Ising model on the bcc lattice, with J₁, J₂ and J₅

The infinite bcc lattice consists of the integer points (x, y, z) with all three coordinates even or all odd, with metric R² = x² + y² + z². Each site has a spin σ = ±1, and H = Σ J σᵢσⱼ, counting each pair once, with couplings labelled by symmetry class.

class | R² | example | pairs per site
1 | 3 | (0,0,0) to (1,1,1) | 4
2 | 4 | (0,0,0) to (2,0,0) | 3
5 | 12 | (0,0,0) to (2,2,2) | 4

Bound the ground-state energy per site, E₀, for (J₁, J₂, J₅) = (−12, 13, −8), (−4, 1, 1) and (1, −1, 1).

With spatial averages C = ⟨σᵢσⱼ⟩, the energy per site is E = 4J₁C₁ + 3J₂C₂ + 4J₅C₅. An inequality that holds in every state of a small cluster can be averaged over all the cluster's symmetry images. That makes it a linear constraint on these moments in any configuration, periodic or not. Below, a, b, c, … are the values on a cluster's sites, in order, and brackets give the classes of their pairs. Each step adds a constraint that the last optimum violates, and minimizes E again. The steps were picked from a wider search, with the final certificate known.

For (−12, 13, −8), E = −48C₁ + 39C₂ − 32C₅. Term by term, E ≥ −119 at the moments (C₁, C₂, C₅) = (1, −1, 1).
On the triangle a (0,0,0), b (2,0,0), c (1,1,1) [ac, bc in class 1; ab in 2], ⟨(a+b−c)²⟩ = 3 − 4C₁ + 2C₂ ≥ 1, as the sum is odd, so L₁ = 1 − 2C₁ + C₂ ≥ 0. It was −2 at the last optimum; now linear programming gives E ≥ −71 at (0, −1, 1).
On the tetrahedron a (2,2,0), b (0,0,2), c (0,0,0), d (2,0,0) [bc, cd, da in 2; ab in 5], one of a = b, b ≠ c, c ≠ d, d ≠ a must fail. Their failure rates obey (1 − C₅)/2 + 3(1 + C₂)/2 ≥ 1, or L₂ = 2 + 3C₂ − C₅ ≥ 0. It was −2; now E ≥ −61 at (1/3, −1/3, 1).
On a (3,1,−1), b (0,0,0), c (2,0,0), d (0,2,0), e (1,−1,1), f (1,1,1) [ac, be, bf, ce, cf, df in 1; bc, bd, ef in 2; af, cd in a further class 3, with R² = 8; ab, ad, de in a further class 4, with R² = 11; ae in 5], ⟨(a+b+c+d−2e−f)²⟩ = 9 − 12C₁ + 8C₂ − 4C₅ ≥ 1, so L₃ = 2 − 3C₁ + 2C₂ − C₅ ≥ 0. It was −2/3; now E ≥ −151/3 at (1/9, −1/3, 1).
On a (0,0,0), b (2,0,0), c (0,2,0), d (1,1,1), e (0,0,2), f (2,2,2) [ad, bd, cd, de, df in 1; ab, ac, ae in 2; bc, be, bf, ce, cf, ef in 3; af in 5], ⟨(2a+b+c−d+e−f)²⟩ = 9 − 8C₁ + 12C₂ − 4C₅ ≥ 1, so L₄ = 2 − 2C₁ + 3C₂ − C₅ ≥ 0. It was −2/9; now E ≥ −247/5 at (1/5, −1/5, 1).
On a (1,1,−1), b (0,0,0), c (2,0,0), d (0,2,0), e (2,2,0), f (−1,1,1), g (1,1,1), k (0,0,2), add these lines, whose means follow the arrows:
  −(ab + ac + ad + bf + bg + cg + df + dg + eg + fk) − 2ae → −12C₁
  3de + ag + bc + bd + bk + ce + fg → 9C₂
  −5ek → −5C₅
  af + cd − 2dk → 0, in class 3
  ak − cf → 0, in class 4
Over 2⁸ states the least sum is −8, so L₅ = 8 − 12C₁ + 9C₂ − 5C₅ ≥ 0. It was −6/5; now E ≥ −45 at (0, −1/3, 1).
The certificate is E + 45 = L₂ + 4L₅ + 11(1 − C₅), in which no term is negative. From above, a search of periodic cells suggests σ = −1 only where x − z ≡ 0 mod 4 (2-site cell). Per cell 4 of 8, 4 of 6 and 0 of 8 pairs are antiparallel, which matches the optimum, so E₀ = −45.
Relative to the ordering energy (a uniformly random configuration’s energy minus this one’s), 45, the gap went 164%, 58%, 36%, 12%, 9.8%, 0, and dropping one constraint reopens it to 9.8% (L₅). Dropping just L₂ costs nothing. For general couplings the multipliers are J₁ + J₂ on L₂, −J₁/3 on L₅ and (2J₁ − 3J₂ − 12J₅)/3 on (1 − C₅). Varying J₅ alone, the proof holds for J₅ ≤ −21/4.

For (−4, 1, 1), E = −16C₁ + 3C₂ + 4C₅. With L₁ to L₅, E ≥ −17 at (1, 1, −1).
On (0,0,0), (1,1,1), (2,2,2) [ab, bc in 1; ac in 5], (a−b+c)² ≥ 1 gives L₆ = 1 − 2C₁ + C₅ ≥ 0. It was −2; now E ≥ −9 at (1, 1, 1).
The certificate is E + 9 = 3L₁ + 4L₆ + 2(1 − C₁). Take σ = +1 everywhere. Per cell 0 of 4, 0 of 3 and 0 of 4 pairs are antiparallel, which matches the optimum, so E₀ = −9.
Relative to the ordering energy, 9, the gap went 89%, 0, and dropping one constraint reopens it to 89% (L₆). Dropping just L₁ costs nothing. As C₅ = 1 + L₆ − 2(1 − C₁), and C₅ ≤ 1 always, any configuration within ε of E₀ has 1 − ε ≤ C₅ ≤ 1.

For (1, −1, 1), E = 4C₁ − 3C₂ + 4C₅. With L₁ to L₆, E ≥ −11 at (−1, 1, −1).
On the sites of L₆, (a+b+c)² ≥ 1 gives L₇ = 1 + 2C₁ + C₅ ≥ 0. It was −2; now E ≥ −7 at (0, 1, −1).
On the tetrahedron a (2,2,0), b (2,0,0), c (0,0,0), d (0,0,2) [ab, bc, cd in 2; da in 5], one of a = b, b = c, c = d, d ≠ a must fail. Their failure rates obey 3(1 − C₂)/2 + (1 + C₅)/2 ≥ 1, or L₈ = 2 − 3C₂ + C₅ ≥ 0. It was −2; now E ≥ −5 at (0, 1/3, −1).
The certificate is E + 5 = 2L₇ + L₈ + (1 + C₅). Take σ = −1 only where z ≡ 0, 1 mod 4 (4-site cell, B11 order). Per cell 8 of 16, 4 of 12 and 16 of 16 pairs are antiparallel, which matches the optimum, so E₀ = −5.
Relative to the ordering energy, 5, the gap went 120%, 40%, 0, and dropping one constraint reopens it to 80% (L₇) or 40% (L₈). The simpler choice of σ = −1 only where x ≡ 0 mod 2 (2-site cell, B2 order) has moments (−1, 1, 1), so the certificate's nonzero term is 1 + C₅ = 2, and it lies 2 above the lower bound.

The searches whose results were kept took 0.8 s.